A characteristic polynomial for the quantum dimer model on a graph of eight sites and 18 bonds

The bonds ⟨ij⟩ are 1–2, 1–3, 1–4, 1–5, 2–6, 2–7, 3–4, 3–5, 3–6, 3–8, 4–5, 4–7, 4–8, 5–6, 5–7, 5–8, 6–8, 7–8. The states are the coverings of all sites by disjoint bonds. Each way of re-pairing two dimers has amplitude −t, and adds v to the energy of the covering that allows it. Enclose the lowest eigenvalue E₀ for
  (a) t = 3; v = 1
  (b) t = 1; v = −1
  (c) t = 1; v = −2
  (d) t = 1; v = −3

Bounds are rounded outwards (lower ones down, upper ones up). Percentages come from the rounded numbers as printed.

(a) No off-diagonal element is positive, so by Perron–Frobenius some ground state is nonnegative and has every symmetry. Up to the site permutations (1 6 7)(3 8 4) and (1 6)(4 8), the amplitudes (with their weights) are ψ₁ on [1–2 3–4 5–6 7–8] (6), ψ₂ on [1–2 3–5 4–7 6–8] (6), ψ₃ on [1–2 3–6 4–7 5–8] (3), ψ₄ on [1–2 3–6 4–8 5–7] (6). The weight w counts the configurations that share an amplitude. H is symmetric for the squared norm Σ wψ², and ⟨H⟩ = Σ wψ(Hψ)/Σ wψ². On the amplitudes, H acts as
  (Hψ)₁ = ψ₁ − 3ψ₂ − 6ψ₄
  (Hψ)₂ = −3ψ₁ + 4ψ₂ − 6ψ₃ − 3ψ₄
  (Hψ)₃ = −12ψ₂ + 6ψ₃ − 6ψ₄
  (Hψ)₄ = −6ψ₁ − 3ψ₂ − 3ψ₃ + 2ψ₄
The sums of the principal minors, size by size, are 1 + 4 + 6 + 2 = 13; −5 + 6 − 34 − 48 − 1 − 6 = −88; −102 − 271 − 222 − 438 = −1033; −600. So q(x) = det(x − H) = x⁴ − 13x³ − 88x² + 1033x − 600.

Expand about a whole number just below the spectrum: q(−10 + u) = u⁴ − 53u³ + 902u² − 5107u + 3270. The roots u are real because H is Hermitian, and positive because the signs alternate. With cₖ the coefficient of uᵏ, Σ 1/u = −c₁/c₀ and Σ 1/u² = (c₁² − 2c₀c₂)/c₀², and each sum exceeds the term of the lowest root. Σ 1/u = 5107/3270 gives E₀ ≥ −9.3598 (Newton's step), and Σ 1/u² = (5107² − 2·3270·902)/3270² gives E₀ ≥ −10 + 3270/√20182369 ≥ −9.2722. The quotient of the sums is a weighted mean of the roots, so E₀ ≤ −10 + 5107·3270/20182369 ≤ −9.1725. The trial state ψ = (6, 7, 8, 7) has Hψ = (−57, −59, −78, −67) and ⟨H⟩ = (−2052 − 2478 − 1872 − 2814)/(216 + 294 + 192 + 294) = −768/83 ≤ −9.2530.

Hence −9.2722 ≤ E₀ ≤ −9.2530, a gap of 0.14% of the trial energy's depth below the best unsymmetrized configuration (at 4). Numerically (uncertified) E₀ ≈ −9.2694, so the upper bound has 85% of the slack.

(b) Now
  (Hψ)₁ = −5ψ₁ − ψ₂ − 2ψ₄
  (Hψ)₂ = −ψ₁ − 4ψ₂ − 2ψ₃ − ψ₄
  (Hψ)₃ = −4ψ₂ − 6ψ₃ − 2ψ₄
  (Hψ)₄ = −2ψ₁ − ψ₂ − ψ₃ − 6ψ₄
The minors add to −5 − 4 − 6 − 6 = −21; 19 + 30 + 26 + 16 + 23 + 34 = 148; −74 − 97 − 146 − 90 = −407; 360. So q(x) = x⁴ + 21x³ + 148x² + 407x + 360.

Now q(−10 + u) = u⁴ − 19u³ + 118u² − 253u + 90. Σ 1/u = 253/90 gives E₀ ≥ −9.6443, and Σ 1/u² = (253² − 2·90·118)/90² gives E₀ ≥ −10 + 90/√42769 ≥ −9.5649. Their quotient gives E₀ ≤ −10 + 253·90/42769 ≤ −9.4676. The trial state ψ = (3, 4, 7, 5) has Hψ = (−29, −38, −68, −47) and ⟨H⟩ = (−522 − 912 − 1428 − 1410)/(54 + 96 + 147 + 150) = −1424/149 ≤ −9.5570.

Hence −9.5649 ≤ E₀ ≤ −9.5570, a gap of 0.22% of the trial energy's depth below the best unsymmetrized configuration (at −6). Numerically E₀ ≈ −9.56035, so the lower bound has 58% of the slack.

(c) Now
  (Hψ)₁ = −9ψ₁ − ψ₂ − 2ψ₄
  (Hψ)₂ = −ψ₁ − 8ψ₂ − 2ψ₃ − ψ₄
  (Hψ)₃ = −4ψ₂ − 12ψ₃ − 2ψ₄
  (Hψ)₄ = −2ψ₁ − ψ₂ − ψ₃ − 11ψ₄
The minors add to −9 − 8 − 12 − 11 = −40; 71 + 108 + 95 + 88 + 87 + 130 = 579; −780 − 744 − 1122 − 948 = −3594; 8082. So q(x) = x⁴ + 40x³ + 579x² + 3594x + 8082.

Now q(−15 + u) = u⁴ − 20u³ + 129u² − 276u + 72. Σ 1/u = 23/6 gives E₀ ≥ −14.7392, and Σ 1/u² = (276² − 2·72·129)/72² gives E₀ ≥ −15 + 72/√57600 ≥ −14.7000. Their quotient gives E₀ ≤ −15 + 276·72/57600 ≤ −14.6550. The trial state ψ = (3, 5, 12, 6) has Hψ = (−44, −73, −176, −89) and ⟨H⟩ = (−792 − 2190 − 6336 − 3204)/(54 + 150 + 432 + 216) = −2087/142 ≤ −14.6971.

Hence −14.7 ≤ E₀ ≤ −14.6971, a gap of 0.11% of the trial energy's depth below the best unsymmetrized configuration (at −12). Numerically E₀ ≈ −14.69864, so the upper bound has 53% of the slack.

(d) Now
  (Hψ)₁ = −13ψ₁ − ψ₂ − 2ψ₄
  (Hψ)₂ = −ψ₁ − 12ψ₂ − 2ψ₃ − ψ₄
  (Hψ)₃ = −4ψ₂ − 18ψ₃ − 2ψ₄
  (Hψ)₄ = −2ψ₁ − ψ₂ − ψ₃ − 16ψ₄
The minors add to −13 − 12 − 18 − 16 = −59; 155 + 234 + 204 + 208 + 191 + 286 = 1278; −2686 − 2423 − 3646 − 3294 = −12049; 41760. So q(x) = x⁴ + 59x³ + 1278x² + 12049x + 41760.

Now q(−21 + u) = u⁴ − 25u³ + 207u² − 614u + 411. Σ 1/u = 614/411 gives E₀ ≥ −20.3307, and Σ 1/u² = (614² − 2·411·207)/411² gives E₀ ≥ −21 + 411/√206842 ≥ −20.0964. Their quotient gives E₀ ≤ −21 + 614·411/206842 ≤ −19.7799. The trial state ψ = (2, 4, 12, 5) has Hψ = (−40, −79, −242, −100) and ⟨H⟩ = (−480 − 1896 − 8712 − 3000)/(24 + 96 + 432 + 150) = −2348/117 ≤ −20.0683.

Hence −20.0964 ≤ E₀ ≤ −20.0683, a gap of 1.4% of the trial energy's depth below the best unsymmetrized configuration (at −18). Numerically E₀ ≈ −20.0712, so the lower bound has 90% of the slack.